Bounds on the lowest ²E′ and ⁴A₂′ levels of He₃H⁴⁺ (centred triangle, R = 0.8 bohr)

Three electrons move in the continuum around fixed nuclei: He(1), He(2) and He(3) form an equilateral triangle, at a distance R from H at its centre, where R = 0.8. In atomic units Ĥ = h₁ + h₂ + h₃ + 1/r₁₂ + 1/r₁₃ + 1/r₂₃, with h = −∇²/2 − 1/r_H − 2/r_He(1) − 2/r_He(2) − 2/r_He(3). Energies omit the nuclear repulsion, 3·2/0.8 + 3·4/1.386 ≈ 16.16. The point group is D3h, with H at (0, 0, 0), He(1) at (0.80, 0, 0), He(2) at (−0.40, 0.69, 0) and He(3) at (−0.40, −0.69, 0). In each of the sectors ²E′ (transforming like x) and ⁴A₂′ (transforming like y(3x² − y²)), the levels are E₀ ≤ E₁ ≤ …, with each multiplet counted once. Enclose E₀.

Bounds are rounded outwards (lower ones and ρ down, upper ones up). Percentage gaps come from the printed numbers.

The simplest bound unites the centres. With the hydrogen-like g_A = −∇²/2 − 7/r_A, h = (1/7)g_H + (2/7)g_He(1) + (2/7)g_He(2) + (2/7)g_He(3), so dropping the repulsion and filling each g's shells gives at least −55.125 for doublets (1s² 2s) and −36.75 for quartets (1s 2s 2p). The states of h below −1.3 are counted by the eigenvalues above 1 of its Birman–Schwinger kernel. Expanding that in 2024 Sturmians, with a bound on the rest, shows that eigenvalue number 29 is at most 0.963, so there are only 28: 6×a₁′ + 6×e′ + 3×a₂″ + 3×e″ + a₂′. Gaussian orbitals |i⟩ approximate those, and a₂″ + 2×a₁′ + 2×e′ + e″ more allow for correlation. Bounds on their residuals prove h ≥ Σ eᵢ|i⟩⟨i| − 1.3(1 − P), where P projects on all 37. These are the main ones used below, with their radius about the centre of charge, their mean inverse distance from each kind of centre (which shows where they sit) and their e:

orbital | √⟨r²⟩ | ⟨1/r_H⟩ | ⟨1/r_He(1)⟩ | e
1a₁′ | 0.786 | 1.82 | 1.28 | −7.226
1e′ | 1.05 | 1.15 | 1.29 | −5.303
1a₂″ | 1.26 | 1.00 | 0.82 | −3.819
2a₁′ | 1.63 | 1.11 | 0.77 | −3.261
2e′ | 1.6 | 0.76 | 0.78 | −2.879
1e″ | 1.8 | 0.66 | 0.64 | −2.464
3e′ | 2.3 | 0.58 | 0.57 | −2.313
4e′ | 3.2 | 0.43 | 0.43 | −1.577

Without repulsion a configuration has its bare energy, the sum of its e. Bazley's projection restores part of the repulsion: by Cauchy–Schwarz, 1/r₁₂ is at least the operator that is (Q r₁₂ Q)⁻¹ on a set Q of orbital pairs and 0 elsewhere. One use of it is to split Ĥ into pairs, as half the sum of hᵢ + hⱼ + 2/rᵢⱼ. Each term is then above −10.994 (³E′) as a triplet and −12.274 (¹A₁′) as a singlet. That gives (3/4)(−10.994 − 12.274) ≥ −17.451 for doublets, which have on average 3/2 pairs of each kind, and (3/2)(−10.994) ≥ −16.491 for quartets, whose three pairs are all triplets. With the three projected repulsions kept together, a state with an electron outside P is only known to lie above the other two electrons' bound plus that electron's −1.3. That is a ceiling on the bounds, at −13.311 − 1.3 = −14.611 for doublets and −11.746 − 1.3 = −13.046 for quartets. With all pairs in Q, the sectors with the lowest bounds are:

sector | lowest configuration | bare | configurations | E₀ ≥
²E′ | (1a₁′)² 1e′ | −7.226 − 7.226 − 5.303 = −19.755 | 2936 | −16.909
²A₂″ | (1a₁′)² 1a₂″ | −7.226 − 7.226 − 3.819 = −18.271 | 1452 | −15.630
²A₁′ | 1a₁′ (1e′)² | −7.226 − 5.303 − 5.303 = −17.832 | 1576 | −15.286
²A₂′ | 1a₁′ (1e′)² | −7.226 − 5.303 − 5.303 = −17.832 | 1352 | −15.023
²E″ | (1a₁′)² 1e″ | −7.226 − 7.226 − 2.464 = −16.916 | 2692 | −14.674
⁴A₂′ | 1a₁′ (1e′)² | −7.226 − 5.303 − 5.303 = −17.832 | 668 | −15.569
⁴E″ | 1a₁′ 1e′ 1a₂″ | −7.226 − 5.303 − 3.819 = −16.348 | 1272 | −14.151
⁴E′ | 1a₁′ 1e′ 2a₁′ | −7.226 − 5.303 − 3.261 = −15.790 | 1314 | −13.782
⁴A₁′ | 1a₁′ 1e′ 2e′ | −7.226 − 5.303 − 2.879 = −15.408 | 654 | −13.484
⁴A₁″ | 1a₁′ 1e′ 1e″ | −7.226 − 5.303 − 2.464 = −14.993 | 620 | −13.137

The next bare energies in ²E′ are 1a₁′ (1e′)² at −17.832, (1a₁′)² 2e′ at −17.331 and (1a₁′)² 3e′ at −16.765. The next bare energies in ⁴A₂′ are 1a₁′ 1e′ 2e′ at −15.408, 1a₁′ 1e′ 3e′ at −14.842 and 1a₁′ 1e′ 4e′ at −14.106. With Q limited to pairs of the lowest orbitals (30 s in all), the ceiling and the first two levels' bounds are:

orbitals | ²E′ ceiling | E₀ ≥ | E₁ ≥ | ⁴A₂′ ceiling | E₀ ≥ | E₁ ≥
3 | −14.722 | −17.146 | −16.302 | −13.115 | −15.741 | −14.695
4 | −14.716 | −17.141 | −16.296 | −13.115 | −15.741 | −14.695
5 | −14.682 | −17.090 | −16.262 | −13.096 | −15.708 | −14.676
8 | −14.680 | −17.067 | −15.694 | −13.088 | −15.682 | −14.102
13 | −14.671 | −17.035 | −15.381 | −13.079 | −15.652 | −13.481
18 | −14.663 | −17.019 | −15.363 | −13.074 | −15.641 | −13.457
28 | −14.660 | −17.009 | −15.351 | −13.071 | −15.632 | −13.450
32 | −14.629 | −16.965 | −15.315 | −13.061 | −15.606 | −13.430
37 | −14.611 | −16.909 | −15.256 | −13.046 | −15.569 | −13.409

For a normalized ψ of K symmetrized correlated Gaussians, λ = ⟨Ĥ⟩ is an upper bound and r = (Ĥ − λ)ψ is the residual. If λ < ρ ≤ E₁, then (Ĥ − E₀)(Ĥ − ρ) ≥ 0, which gives Temple's E₀ ≥ λ − ‖r‖²/(ρ − λ). Even with half its kinetic energy, h is certified to stay above −9.2. So with T the electrons' kinetic energy and any s > 0, Ĥ + c ≥ (T + s)/2 for c = 27.6 + s/2. Dividing the product by Ĥ + c discounts the residual's short wavelengths, and gives the weighted bound E₀ ≥ λ − μ(ρ + c)/(ρ − λ) for a certified μ ≥ 2⟨r|(T + s)⁻¹|r⟩. Both norms are rounded up far enough to cover the rounding of λ.

²E′ has ρ = −15.256, s = 5 and c = 30.1:

K | λ | ‖r‖² | μ | Temple's bound | weighted bound | seconds
1 | −15.949 | 18.1 | 1.05 | −42.1 | −38.440 | 0.2
2 | −16.312 | 16.9 | 0.661 | −32.4 | −25.604 | 0.3
4 | −16.558 | 13.5 | 0.381 | −27.0 | −20.902 | 0.7
8 | −16.709 | 11.2 | 0.179 | −24.42 | −18.538 | 1.7
16 | −16.781 | 7.84 | 0.0690 | −21.93 | −17.453 | 6.1
32 | −16.806 | 4.40 | 0.0240 | −19.65 | −17.036 | 18
64 | −16.8150 | 2.24 | 0.00628 | −18.26 | −16.8748 | 79

In the last row ρ − λ = 1.5590, so the weighted bound subtracts 0.00628·14.844/1.5590 ≤ 0.0598.

⁴A₂′ has ρ = −13.409, s = 5 and c = 30.1:

K | λ | ‖r‖² | μ | Temple's bound | weighted bound | seconds
1 | −15.032 | 21.2 | 0.779 | −28.1 | −23.044 | 0.2
2 | −15.376 | 16.4 | 0.284 | −23.72 | −17.786 | 0.3
4 | −15.470 | 10.6 | 0.113 | −20.62 | −16.386 | 0.8
8 | −15.517 | 7.73 | 0.0414 | −19.19 | −15.845 | 2.3
16 | −15.5321 | 3.88 | 0.0117 | −17.36 | −15.6241 | 6.8
32 | −15.5365 | 2.13 | 0.00291 | −16.54 | −15.5594 | 21
64 | −15.53764 | 1.07 | 0.000603 | −16.041 | −15.54237 | 77

In the last row ρ − λ = 2.12864, so the weighted bound subtracts 0.000603·16.691/2.12864 ≤ 0.00473.

Here are the lower bounds together. In brackets is each one's gap to the best upper bound, relative to the ionization energy (the ion's ground energy, from a separate trial function, less this level's upper bound: −13.263 + 16.815 = 3.552 for ²E′) and the mean electron repulsion (2.209 for ⁴A₂′).

method | ²E′ | ⁴A₂′
united centres | −55.125 (1079%) | −36.75 (960%)
bare | −19.755 (83%) | −17.832 (104%)
pairs | −17.451 (18%) | −16.491 (43%)
Bazley, 37 orbitals | −16.909 (2.6%) | −15.569 (1.4%)
Temple | −18.26 (41%) | −16.041 (23%)
weighted | −16.8748 (1.7%) | −15.54237 (0.21%)
E₀ ∈ | [−16.8748, −16.8150] | [−15.54237, −15.53764]

⁴A₂′ − ²E′ is in [1.27263, 1.33716], and the first row whose bound on ⁴A₂′ proves that order is "pairs". Adding at least 16.160 for the centres puts ²E′ above −0.715, at least 5.285 above separated ground-state He⁺ + He⁺ + He⁺ + H⁺ (−2 − 2 − 2 = −6). Adding at least 16.160 for the centres puts ⁴A₂′ above 0.617, at least 6.617 above separated ground-state He⁺ + He⁺ + He⁺ + H⁺. The lowest doublet is ²E′, as the same methods give ²A₂″ ≥ −15.630, ²A₁′ ≥ −15.286, ²A₂′ ≥ −15.023 and at least −14.674 in every other sector. The lowest quartet is ⁴A₂′, as the same methods give ⁴E″ ≥ −14.151, ⁴E′ ≥ −13.782, ⁴A₁′ ≥ −13.484 and at least −13.137 in every other sector. The last trial functions have these means, which are not bounds (Σ runs over the electrons or their pairs, and equivalent centres are averaged):

state | kinetic energy | r₁₂ | Σ1/rᵢⱼ | Σ1/r_H | Σ1/r_He(1)
²E′ | 7.301 | 1.35 | 2.735 | 4.408 | 3.740
⁴A₂′ | 8.819 | 1.53 | 2.209 | 3.879 | 3.781